Building Bazley's bound for ¹Σ⁺, ³Σ⁺ and ³Π in BHe⁵⁺ at R = 1.25 bohr

Two electrons move in the continuum around fixed nuclei: B and He are a distance R apart, where R = 1.25. In atomic units Ĥ = h₁ + h₂ + 1/r₁₂, with h = −∇²/2 − 5/r_B − 2/r_He. Energies omit the nuclear repulsion, 10/1.25 = 8. The point group is C∞v, of whose rotations about the z axis only multiples of 45° are used to sort the states. In each of the sectors ¹Σ⁺ (totally symmetric), ³Σ⁺ and ³Π (transforming like x), the levels are E₀ ≤ E₁ ≤ …, with each multiplet counted once. Which configurations carry the lower bound on E₀?

Bounds are rounded outwards (lower ones down, upper ones up). Gaps and percentages come from the printed numbers.

The states of h below −1.19 are counted by the eigenvalues above 1 of its Birman–Schwinger kernel. Expanding that in 1300 Sturmians, with a bound on the rest, shows that eigenvalue number 31 is at most 0.969, so there are only 30: 10×σ + 6×π + 3×δ + φ. Gaussian orbitals |i⟩ approximate those, and 6×σ + 3×π + δ more, marked °, allow for correlation. Bounds on their residuals prove h ≥ Σ eᵢ|i⟩⟨i| − 1.19(1 − P), where P projects on all 44. These are the main ones used below, with their radius about the centre of charge, their mean inverse distance from each kind of centre (which shows where they sit) and their e:

orbital | √⟨r²⟩ | ⟨1/r_B⟩ | ⟨1/r_He⟩ | e
1σ | 0.491 | 5.00 | 0.81 | −14.113
2σ | 0.944 | 1.11 | 2.04 | −6.115
1π | 1.05 | 1.29 | 0.77 | −4.575
3σ | 1.34 | 1.31 | 0.55 | −4.196
4σ | 1.3 | 1.09 | 1.34 | −3.482
2π | 1.6 | 0.74 | 0.81 | −2.750
5σ | 2.0 | 0.61 | 0.76 | −2.638
3π | 2.3 | 0.63 | 0.46 | −2.234
6σ | 2.7 | 0.62 | 0.36 | −2.066
7σ | 2.8 | 0.52 | 0.61 | −1.792
4π | 2.6 | 0.46 | 0.48 | −1.587
5π | 3.2 | 0.42 | 0.44 | −1.532
9σ | 3.6 | 0.37 | 0.42 | −1.486
6π | 4.0 | 0.37 | 0.30 | −1.320
10σ | 4.5 | 0.37 | 0.24 | −1.235
11σ° | 2.2 | 0.85 | 1.21 | −0.924
7π° | 2.1 | 1.14 | 0.61 | −0.436
12σ° | 2.2 | 1.15 | 0.91 | −0.362
9π° | 0.82 | 3.08 | 0.87 | 2.820
16σ° | 0.71 | 7.64 | 0.79 | 9.902

Without repulsion a configuration has its bare energy, the sum of its e. A state with an electron outside P is only known to lie above −14.113 − 1.19 = −15.303, a ceiling on every bound from these orbitals. Bazley's projection restores part of the repulsion: by Cauchy–Schwarz, 1/r₁₂ is at least the operator that is (Q r₁₂ Q)⁻¹ on a set Q of configurations and 0 elsewhere, so that replacement lowers every level. A bound is set either by an eigenvalue of the matrix inside Q or by something left outside. Q starts from the lowest configuration. Each later step adds the lowest one outside if that holds the bound down, and otherwise the one that gains most at that step. The first few give a certificate: with their bare energies D on a diagonal and a rounded matrix M ≥ Q r₁₂ Q, completing squares in D + M⁻¹ − x leaves as many negative ones as there are eigenvalues below x. That is done with the exact M⁻¹ and shown rounded, without terms under 0.0005, and rounding M and x can leave it a little below the table's row for the same configurations. The conclusions use each table's last row, and not these short certificates.

¹Σ⁺ has 16·17/2 (σ⊗σ) + 9·10/2 (π⊗π) + 4·5/2 (δ⊗δ) + 1·2/2 (φ⊗φ) = 192 configurations. From above, 128 correlated Gaussians give −25.2512, which leaves 2.9748 to recover from bare (1σ)².

added to Q | its bare energy | bound set by | E₀ ≥ | recovered
(1σ)² | −14.113 − 14.113 = −28.226 | Q's matrix | −25.945 | 76.7%
1σ 3σ | −14.113 − 4.196 = −18.309 | Q's matrix | −25.899 | 78.2%
1σ 16σ° | −14.113 + 9.902 = −4.211 | Q's matrix | −25.841 | 80.2%
1σ 2σ | −14.113 − 6.115 = −20.228 | Q's matrix | −25.818 | 80.9%
1σ 12σ° | −14.113 − 0.362 = −14.475 | Q's matrix | −25.799 | 81.6%
1σ 6σ | −14.113 − 2.066 = −16.179 | Q's matrix | −25.777 | 82.3%
1σ 10σ | −14.113 − 1.235 = −15.348 | Q's matrix | −25.761 | 82.9%
all 192 |  | Q's matrix | −25.470 | 92.6%

For the first three, with x = −25.845:

rows of M | rows of M⁻¹, to four decimals | diagonal of D + M⁻¹ − x
0.439  −0.104  −0.069 | 2.3954  0.2522  0.3677 | 0.0144
−0.104  1.106  −0.081 | 0.2522  0.9415  0.1855 | 8.4775
−0.069  −0.081  0.505 | 0.3677  0.1855  2.0602 | 23.6942

The quadratic form is about 23.694(v₃ + 0.016v₁ + 0.008v₂)² + 8.476(v₂ + 0.029v₁)² + 0.0014v₁². Outside Q nothing is below 1σ 2σ at −20.228, so E₀ ≥ −25.845, against the table's −25.841.

³Σ⁺ has 16·15/2 (σ⊗σ) + 9·8/2 (π⊗π) + 4·3/2 (δ⊗δ) = 162 configurations. From above, 256 correlated Gaussians give −19.2829, which leaves 0.9451 to recover from bare 1σ 2σ.

added to Q | its bare energy | bound set by | E₀ ≥ | recovered
1σ 2σ | −14.113 − 6.115 = −20.228 | Q's matrix | −19.383 | 89.4%
1σ 4σ | −14.113 − 3.482 = −17.595 | Q's matrix | −19.360 | 91.8%
1σ 5σ | −14.113 − 2.638 = −16.751 | Q's matrix | −19.350 | 92.9%
2σ 3σ | −6.115 − 4.196 = −10.311 | Q's matrix | −19.346 | 93.3%
1σ 11σ° | −14.113 − 0.924 = −15.037 | Q's matrix | −19.342 | 93.7%
1σ 7σ | −14.113 − 1.792 = −15.905 | Q's matrix | −19.336 | 94.4%
1σ 9σ | −14.113 − 1.486 = −15.599 | Q's matrix | −19.332 | 94.8%
all 162 |  | Q's matrix | −19.295 | 98.7%

For the first three, with x = −19.351:

rows of M | rows of M⁻¹, to four decimals | diagonal of D + M⁻¹ − x
1.184  −0.245  −0.195 | 0.8892  0.1558  0.0752 | 0.0122
−0.245  1.346  0.109 | 0.1558  0.7734  −0.0259 | 2.5294
−0.195  0.109  2.081 | 0.0752  −0.0259  0.4889 | 3.0889

The quadratic form is about 3.089(v₃ + 0.024v₁ − 0.008v₂)² + 2.529(v₂ + 0.062v₁)² + 0.0007v₁². Outside Q nothing is below 1σ 3σ at −18.309, so E₀ ≥ −19.351, against the table's −19.350.

³Π has 16·9 (σ⊗π) + 9·4 (π⊗δ) + 4·1 (δ⊗φ) = 184 configurations. From above, 256 correlated Gaussians give −17.5824, which leaves 1.1056 to recover from bare 1σ 1π.

added to Q | its bare energy | bound set by | E₀ ≥ | recovered
1σ 1π | −14.113 − 4.575 = −18.688 | Q's matrix | −17.721 | 87.5%
1σ 3π | −14.113 − 2.234 = −16.347 | Q's matrix | −17.697 | 89.6%
1σ 2π | −14.113 − 2.750 = −16.863 | Q's matrix | −17.688 | 90.4%
1σ 7π° | −14.113 − 0.436 = −14.549 | Q's matrix | −17.677 | 91.4%
1σ 6π | −14.113 − 1.320 = −15.433 | Q's matrix | −17.666 | 92.4%
1σ 9π° | −14.113 + 2.820 = −11.293 | Q's matrix | −17.658 | 93.2%
1σ 5π | −14.113 − 1.532 = −15.645 | Q's matrix | −17.651 | 93.8%
all 184 |  | Q's matrix | −17.600 | 98.4%

For the first three, with x = −17.689:

rows of M | rows of M⁻¹, to four decimals | diagonal of D + M⁻¹ − x
1.034  −0.265  −0.176 | 1.0145  0.1204  0.0972 | 0.0155
−0.265  2.136  0.121 | 0.1204  0.4844  −0.0222 | 1.8264
−0.176  0.121  1.687 | 0.0972  −0.0222  0.6045 | 1.4305

The quadratic form is about 1.826(v₂ + 0.066v₁ − 0.012v₃)² + 1.430(v₃ + 0.069v₁)² + 0.0008v₁². Outside Q nothing is below 1σ 4π at −15.700, so E₀ ≥ −17.689, against the table's −17.688.

Taking out of the full Q every configuration with an orbital of one symmetry lowers the bounds by:

orbitals | ¹Σ⁺ | ³Σ⁺ | ³Π
σ | 2.756 (to bare (1σ)²) | 0.933 (to bare 1σ 2σ) | 1.088 (to bare 1σ 1π)
π | 0.080 | 0.006 | 1.088 (to bare 1σ 1π)
δ | 0.002 | under 0.001 | 0.011
φ | under 0.001 | unused | under 0.001

The full bounds took 17 s. In the vector that attains each (uncertified), the slack comes from the projected repulsion and from replacing h by e. Those two parts reach from the unrounded bound up to that vector's own true energy, and so need not add up to the gap to the Gaussians' upper bound. That gap is also given relative to the ionization energy (the ion's ground energy, from a separate trial function, less this level's upper bound: −14.107 + 25.251 = 11.144 for ¹Σ⁺, −14.107 + 19.282 = 5.175 for ³Σ⁺, −14.107 + 17.582 = 3.475 for ³Π).

sector | leading weights | true − projected repulsion | ⟨h₁ + h₂⟩ − bare | gap
¹Σ⁺ | (1σ)² 0.992, 1σ 3σ 0.0024, 1σ 2σ 0.0018 | 2.8769 − 2.6598 = 0.2171 | 0.0177 | 0.2188 (2.0%)
³Σ⁺ | 1σ 2σ 0.990, 1σ 4σ 0.0063, 1σ 5σ 0.0014 | 0.9070 − 0.9028 = 0.0042 | 0.0077 | 0.0121 (0.23%)
³Π | 1σ 1π 0.975, 1σ 3π 0.010, 1σ 2π 0.0095 | 1.0356 − 1.0256 = 0.0100 | 0.0102 | 0.0176 (0.51%)